Quantum Max Cut on a triangular prism with all its sides capped, with weights

On 9 qubits, hᵢⱼ = (1 − SWAPᵢⱼ)/2 projects on a singlet. Bound the top eigenvalue λ of Σ w hᵢⱼ over the 21 edges:
w = 2 on 1–2, 1–3, 1–7, 1–9, 2–3, 2–7, 2–8, 3–8, 3–9, 4–5, 4–6, 4–7, 4–9, 5–6, 5–7, 5–8, 6–8, 6–9
w = 1 on 1–4, 2–5, 3–6

Bounds are rounded outwards (lower ones down, upper ones up). Percentages come from the printed bounds, and the share of λ that the matching achieves is rounded down.

Any state's score bounds λ from below. A maximum cut, {1,6,7,8,9} | {2,3,4,5}, misses 1–7, 1–9, 2–3, 2–5, 4–5, 6–8, 6–9, and scores 26/2 as a product state. Singlets on the matching 1–9, 2–8, 4–6, 5–7 leave 1/4 on the other edges, and score 8 + 31/4 = 15.75.

From above, a star of d edges has Σh ≤ (d+1)/2, so the positive parts of 2⟨h⟩ − 1 form a fractional matching. Its dual, yᵢ + yⱼ ≥ w with y = 1 on every vertex, gives λ ≤ (39 + 9)/2 = 24.

Squares of Hermitian operators are nonnegative, and expand by h² = h and {hᵢⱼ, hᵢₖ} = (hᵢⱼ + hᵢₖ − hⱼₖ)/2. Images are under the 12 symmetries generated by (2 3)(5 6)(7 9), (1 2)(4 5)(8 9) and (1 4)(2 5)(3 6).
  (2 − (h₁₇ + h₂₇ + h₄₇ + h₅₇))² = 4 − 1.5(h₁₇ + h₂₇ + h₄₇ + h₅₇) − 0.5(h₁₂ + h₁₄ + h₁₅ + h₂₄ + h₂₅ + h₄₅), weight 12, 3 images
  (3 − 2(h₁₂ + h₁₃ + h₂₃))² = 9 − 6(h₁₂ + h₁₃ + h₂₃), weight 2, 2 images
  (3 − 2(h₁₂ + h₁₇ + h₂₇))² = 9 − 6(h₁₂ + h₁₇ + h₂₇), weight 1, 6 images
The weighted sum is ≥ 0, with constant 3×12×4 + 2×2×9 + 6×9 = 234. Dropping non-edges, each coefficient of −h should reach 12w:
  1–2, 1–3, 2–3, 4–5, 4–6, 5–6: 12×0.5 + 2×6 + 6 = 24
  1–4, 2–5, 3–6: 2×12×0.5 = 12
  12 edges like 1–7: 12×1.5 + 6 = 24
So λ ≤ 234/12 = 19.5.

Diagonalization certifies 17.53112 ≤ λ ≤ 17.53113. Measured from the lower end, the stars are 37% off and these squares 11%. At level k of a hierarchy, a semidefinite program finds the best sum of squares of degree-k polynomials in Paulis or swaps:
  Pauli level 1 (6 moments): λ ≤ 21.0001, 20% off
  swap level 1 (48 moments): λ ≤ 18.6258, 6.2% off
  Pauli level 2 (48 moments): λ ≤ 18.4154, 5.0% off
  swap level 1 plus products of two edges (185 moments, 0.4 s): λ ≤ 17.53113, <0.001% off

Uncertified ⟨h⟩ at swap level 1 (in brackets, the top eigenstate), for one edge of each symmetry class: 0.46 (0.50) on 1–2, 0.29 (0.33) on 1–4, 0.51 (0.44) on 1–7. The relaxation puts 12.368 on the 36 pairs within {1…9}, where a total spin ≥ 1/2 allows (9 − 1)(9 + 3)/8 = 12. That constraint alone gives 18.1506, closing 43% of the gap.

Total spin 9/2 scores 0. For each lower total spin S, the top eigenvalue, and its bound from swap level 1 with ⟨hS²⟩ = S(S+1)⟨h⟩ imposed:
  S = 7/2, irrep [8,1], dimension 9 − 1 = 8: 6; bound 6.757
  S = 5/2, irrep [7,2], dimension 36 − 9 = 27: x/2 ≈ 11.825, where x⁴ − 70x³ + 1784x² − 19536x + 77312 = 0; bound 12.116
  S = 3/2, irrep [6,3], dimension 84 − 36 = 48: 15.520; bound 15.893
  S = 1/2, irrep [5,4], dimension 126 − 84 = 42: x/2 ≈ 17.531, where x² − 54x + 664 = 0; bound 18.150
Only S = 1/2 has a bound reaching λ.

By the printed squares alone, the matching achieves 15.75/19.5 ≥ 80.7% of λ.